A one-dimensional mixture of three Bose gases and one Fermi gas with contact repulsion

Spinless particles fill an infinite line, with ħ = 1, total density 1 and pair potentials λc δ(x − x′). We bound the ground-state energy per particle, E, at λ = 0.02, 0.2, 0.5 and 5.

Species | Density | Mass | c with A | c with B | c with C | c with D
A (boson) | 0.5 | 1 | 4 | 1 | 2 | 1
B (boson) | 0.2 | 2 | 1 | 4 | 4 | 4
C (boson) | 0.1 | 1.25 | 2 | 4 | 4 | 4
D (fermion) | 0.2 | 2 | 1 | 4 | 4 | –

Bounds on E and e(γ) are rounded outwards (lower ones down, upper ones up). Gaps come from the printed numbers.

A Lieb–Liniger gas of density n, inverse mass μ and coupling g has the energy density μn³e(γ)/2, with γ = g/(μn). Here e rises from γ at weak coupling to π²/3, and is enclosed from its integral equation, at the unrounded γ. The lowest state of any symmetry is bosonic, so this is a lower bound for any set of species that share μ and g. Split H into such pieces, where the μ's of those that hold a species add to at most its 1/mass, and the g's of those that hold a pair to at most its λc. The pieces' energies add to a lower bound. Like fermions never meet, so their coupling counts as ∞.

λ | Piece | n | μ | g | γ | e(γ) ≥ | Energy
0.02 | ABCD | 1 | 0.067 | 0.02 | 0.299 | 0.2350 | 0.00787
0.02 | BCD | 0.5 | 0.06 | 0.04 | 1.33 | 0.7923 | 0.00297
0.02 | AC | 0.6 | 0.36 | 0.02 | 0.0926 | 0.08119 | 0.00316
0.02 | BD | 0.4 | 0.022 | 0.02 | 2.27 | 1.141 | 0.00080
0.02 | A | 0.5 | 0.573 | 0.04 | 0.140 | 0.1187 | 0.00425
0.02 | D | 0.2 | 0.351 | ∞ | ∞ | 3.289 | 0.00462
So E ≥ 0.0236. Unused coupling: BC 0.02, CD 0.02.
0.2 | ABCD | 1 | 0.22 | 0.2 | 0.909 | 0.5938 | 0.0653
0.2 | BCD | 0.5 | 0.21 | 0.4 | 3.81 | 1.544 | 0.0203
0.2 | AC | 0.6 | 0.3 | 0.2 | 1.11 | 0.6923 | 0.0224
0.2 | BD | 0.4 | 0.062 | 0.2 | 8.06 | 2.152 | 0.0043
0.2 | A | 0.5 | 0.48 | 0.4 | 1.67 | 0.9283 | 0.0278
0.2 | D | 0.2 | 0.008 | ∞ | ∞ | 3.289 | 0.0001
So E ≥ 0.140. Unused coupling: BC 0.2, CD 0.2.
0.5 | ABCD | 1 | 0.28 | 0.5 | 1.79 | 0.9733 | 0.1363
0.5 | BCD | 0.5 | 0.204 | 1 | 9.80 | 2.296 | 0.0293
0.5 | AC | 0.6 | 0.29 | 0.5 | 2.87 | 1.318 | 0.0413
0.5 | BD | 0.4 | 0.013 | 0.5 | 96.2 | 3.157 | 0.0013
0.5 | A | 0.5 | 0.43 | 1 | 4.65 | 1.709 | 0.0459
0.5 | D | 0.2 | 0.003 | ∞ | ∞ | 3.289 | 0.00004
So E ≥ 0.254. Unused coupling: BC 0.5, CD 0.5.
5 | ABCD | 1 | 0.5 | 5 | 10.0 | 2.3107 | 0.5777
5 | AC | 0.6 | 0.3 | 5 | 27.8 | 2.8650 | 0.0928
5 | A | 0.5 | 0.2 | 10 | 100 | 3.1621 | 0.0395
So E ≥ 0.710. Unused coupling: BB 15, BC 15, BD 15, CC 10, CD 15.

From above, a group of species shares one Lieb–Liniger wavefunction, with μ averaged over its particles and g over its pairs. Groups that overlap are independent, and add the mean field λc n n′ for each two of their species. Separate domains divide the line; n is then the density inside one, and its energy is weighted by its share.

λ | Group | Domain (share) | n | μ | g | γ | e(γ) ≤ | Energy
0.02 | A | 1 (1) | 0.5 | 1 | 0.08 | 0.160 | 0.1345 | 0.00841
0.02 | BC | 1 (1) | 0.3 | 0.6 | 0.08 | 0.444 | 0.3314 | 0.00268
0.02 | D | 1 (1) | 0.2 | 0.5 | ∞ | ∞ | 3.290 | 0.00658
Mean field adds 0.01080, so E ≤ 0.0285.
0.2 | A | 1 (0.88) | 25/44 | 1 | 0.8 | 1.41 | 0.8242 | 0.0665
0.2 | B | 1 (0.88) | 5/22 | 0.5 | 0.8 | 7.04 | 2.048 | 0.0053
0.2 | D | 1 (0.88) | 5/22 | 0.5 | ∞ | ∞ | 3.290 | 0.0085
0.2 | C | 2 (0.12) | 5/6 | 0.8 | 0.8 | 1.20 | 0.7334 | 0.0204
Mean field adds 0.0818, so E ≤ 0.183.
0.5 | A | 1 (0.88) | 25/44 | 1 | 2 | 3.52 | 1.481 | 0.1195
0.5 | BD | 1 (0.88) | 5/11 | 0.5 | ∞ | ∞ | 3.290 | 0.0680
0.5 | C | 2 (0.12) | 5/6 | 0.8 | 2 | 3.00 | 1.353 | 0.0376
Mean field adds 0.1136, so E ≤ 0.339.
5 | ABC | 1 (0.81) | 80/81 | 0.85 | 13.75 | 16.4 | 2.622 | 0.8696
5 | D | 2 (0.19) | 20/19 | 0.5 | ∞ | ∞ | 3.290 | 0.1823
So E ≤ 1.052.

Method | λ = 0.02 | λ = 0.2 | λ = 0.5 | λ = 5
E ≥, pieces of one species (0.03 s per λ) | 0.0163 | 0.068 | 0.112 | 0.200
E ≥, pieces of up to two species (0.09 s) | 0.0218 | 0.120 | 0.211 | 0.442
E ≥, pieces of up to three species (0.2 s) | 0.0232 | 0.134 | 0.239 | 0.614
E ≥, pieces of up to four species (0.2 s) | 0.0236 | 0.140 | 0.254 | 0.710
E ≤, all independent | 0.0288 | 0.193 | 0.423 | 3.301
E ≤, one group | 1.2831 | 1.284 | 1.284 | 1.284
E ≤, all apart | 0.0723 | 0.315 | 0.531 | 1.090
E ≤, best grouping | 0.0285 | 0.183 | 0.339 | 1.052
best gap/upper bound | 17% | 23% | 25% | 33%